Entropy of a four-state model with exclusions up to second neighbours on the square lattice

Each site of the infinite square lattice is in one of the states a, b, c, d. Nearest neighbours may not form the pairs bd, cd or dd, and diagonal neighbours may not form the pairs ad or bc, in either order. All allowed configurations have weight 1. Bound κ = lim Z^(1/N), where Z sums these weights on a rectangle of N sites with free boundaries. The entropy per site is ln κ.

Bounds are rounded outwards (lower ones down, upper ones up), and the gaps between them come from the printed numbers.

Let λₙ and μₙ be the growth factors of Z per row on an open strip and on a cylinder, with rows of n sites. Building Z column by column instead uses a matrix S that is symmetric, because the weights are mirror symmetric. Rayleigh's principle for S, with half of a strip as trial vector, gives κ^(n−m) ≥ λₙ/λₘ for odd m < n, and tr Sⁿ gives κⁿ ≤ μₙ for even n (Calkin–Wilf).

Each growth factor is the top eigenvalue of a transfer matrix T. Rows equivalent under spatial symmetry or exchanging b with c form one class, as do those joined by a slash, which continue alike. Entry (i, j) sums the weights of all rows of class j that can follow one of class i. Rows that are forbidden, or that nothing can follow, are left out.

Strip of 1, on a, b, d: T = [1 2 1; 1 2 0; 1 0 0] has the characteristic factor x³ − 3x² − x + 2, so λ₁ ≈ 3.1149.
Strip of 2, on aa, ab, ad, bb, bc: T = [1 4 0 2 2; 1 3 1 1 1; 0 2 1 0 0; 1 2 0 1 0; 1 2 0 0 1] has the characteristic factor x³ − 7x² + 5x + 5, so λ₂ ≈ 6.0340. Closing it changes nothing, so μ₂ = λ₂.
Strip of 3, on aaa, aab, aad, aba, abb, abc, ada, bab, bac, bad, bbb, bbc, bcb, dad: T = [1 4 0 2 4 4 0 2 2 0 2 4 2 0; 1 4 0 1 2 2 0 2 2 0 1 2 1 0; 0 0 0 2 2 2 0 0 0 0 0 0 0 0; 1 2 2 2 2 2 0 1 0 2 1 0 1 1; 1 2 1 1 2 0 0 1 0 1 1 0 0 0; 1 2 1 1 0 2 0 1 0 1 0 0 1 0; 0 0 0 0 0 0 0 2 2 4 0 0 0 1; 1 4 0 1 2 2 1 2 2 0 1 2 1 0; 1 4 0 0 0 0 1 2 2 0 0 0 0 0; 0 0 0 1 1 1 1 0 0 0 0 0 0 0; 1 2 0 1 2 0 0 1 0 0 1 0 0 0; 1 2 0 0 0 0 0 1 0 0 0 0 0 0; 1 2 0 1 0 2 0 1 0 0 0 0 1 0; 0 0 0 2 0 0 1 0 0 0 0 0 0 0] maps (58, 43, 12, 33, 23, 23, 14, 44, 29, 7, 22, 14, 22, 6) to (770, 573, 158, 434, 308, 308, 180, 587, 390, 93, 289, 188, 289, 80), so 180/14 ≤ λ₃ ≤ 390/29. Numerically, λ₃ ≈ 13.310.
Cylinder of 3, on aaa, aab, aad, abb, abc, bbb, bbc: T = [1 6 0 6 6 2 6; 1 4 0 3 2 1 1; 0 0 0 2 2 0 0; 1 3 1 3 0 1 0; 1 2 1 0 1 0 0; 1 3 0 3 0 1 0; 1 1 0 0 0 0 0] maps (58, 32, 8, 26, 14, 25, 9) to (594, 326, 80, 265, 144, 257, 90), so 80/8 ≤ μ₃ ≤ 144/14. Numerically, μ₃ ≈ 10.206.
Cylinder of 4, on aaaa, aaab, aaad, aabb/bbbb, aabc/bcbc, abab, abac, abad, abbb, abbc, abcb, adad, bbbc, bbcc: T = [1 8 0 10 10 4 4 0 8 16 8 0 8 4; 1 6 0 5 5 3 2 0 4 4 4 0 2 0; 0 0 0 0 0 2 2 0 2 4 2 0 0 0; 1 4 0 5 0 2 0 0 4 0 0 0 0 0; 1 4 0 0 5 2 0 0 0 0 4 0 0 0; 1 6 2 5 5 3 2 2 4 4 4 1 2 0; 1 4 2 0 0 2 2 0 0 0 0 1 0 0; 0 0 0 0 0 1 0 2 1 0 1 1 0 0; 1 4 1 5 0 2 0 1 4 0 0 0 0 0; 1 2 1 0 0 1 0 0 0 0 0 0 0 0; 1 4 1 0 5 2 0 1 0 0 4 0 0 0; 0 0 0 0 0 2 2 4 0 0 0 1 0 0; 1 2 0 0 0 1 0 0 0 0 0 0 0 0; 1 0 0 0 0 0 0 0 0 0 0 0 0 0] maps (274, 153, 40, 86, 86, 159, 62, 17, 88, 34, 88, 23, 32, 12) to (6358, 3557, 930, 1986, 1986, 3694, 1431, 392, 2043, 779, 2043, 533, 739, 274), so 274/12 ≤ μ₄ ≤ 930/40. Numerically, μ₄ ≈ 23.187.

Each eigenvalue lies between a Rayleigh quotient and the largest ratio (Tv)ᵢ/vᵢ of a positive vector (Collatz–Wielandt), and what follows uses those enclosures unrounded, or the exact values. The table takes the best m, and gives the least gap so far in ln κ over the entropy, Δ ≈ 0.770 per site. The time at n = 5 includes finding μ₅.
n | m | κ ≥ | κ ≤ | gap/Δ | time
2 | 1 | 1.9371 | 2.4565 | 31% | <0.01 s
3 | 1 | 2.0671 | – | 22% | <0.01 s
4 | 3 | 2.1383 | 2.1944 | 3.4% | <0.01 s
5 | 3 | 2.1519 | – | 2.5% | 0.01 s
6 | 5 | 2.1566 | 2.1670 | 0.62% | 0.05 s
7 | 5 | 2.1583 | – | 0.52% | 0.04 s
8 | 7 | 2.1588 | 2.1614 | 0.16% | 1 s
9 | 7 | 2.1590 | – | 0.14% | 1 s

Parity matters here: λ₃/λ₂ = 2.206 exceeds κ.

Altogether 2.1590 ≤ κ ≤ 2.1614, so 0.7696 ≤ ln κ ≤ 0.7708. With activities exp(∓0.1) for state a, μ₈ gives κ ≤ 2.0444 and κ ≤ 2.2895. By convexity, with κ ≥ 2.1590, its share ρ of the sites obeys 0.545 ≤ ρ ≤ 0.587.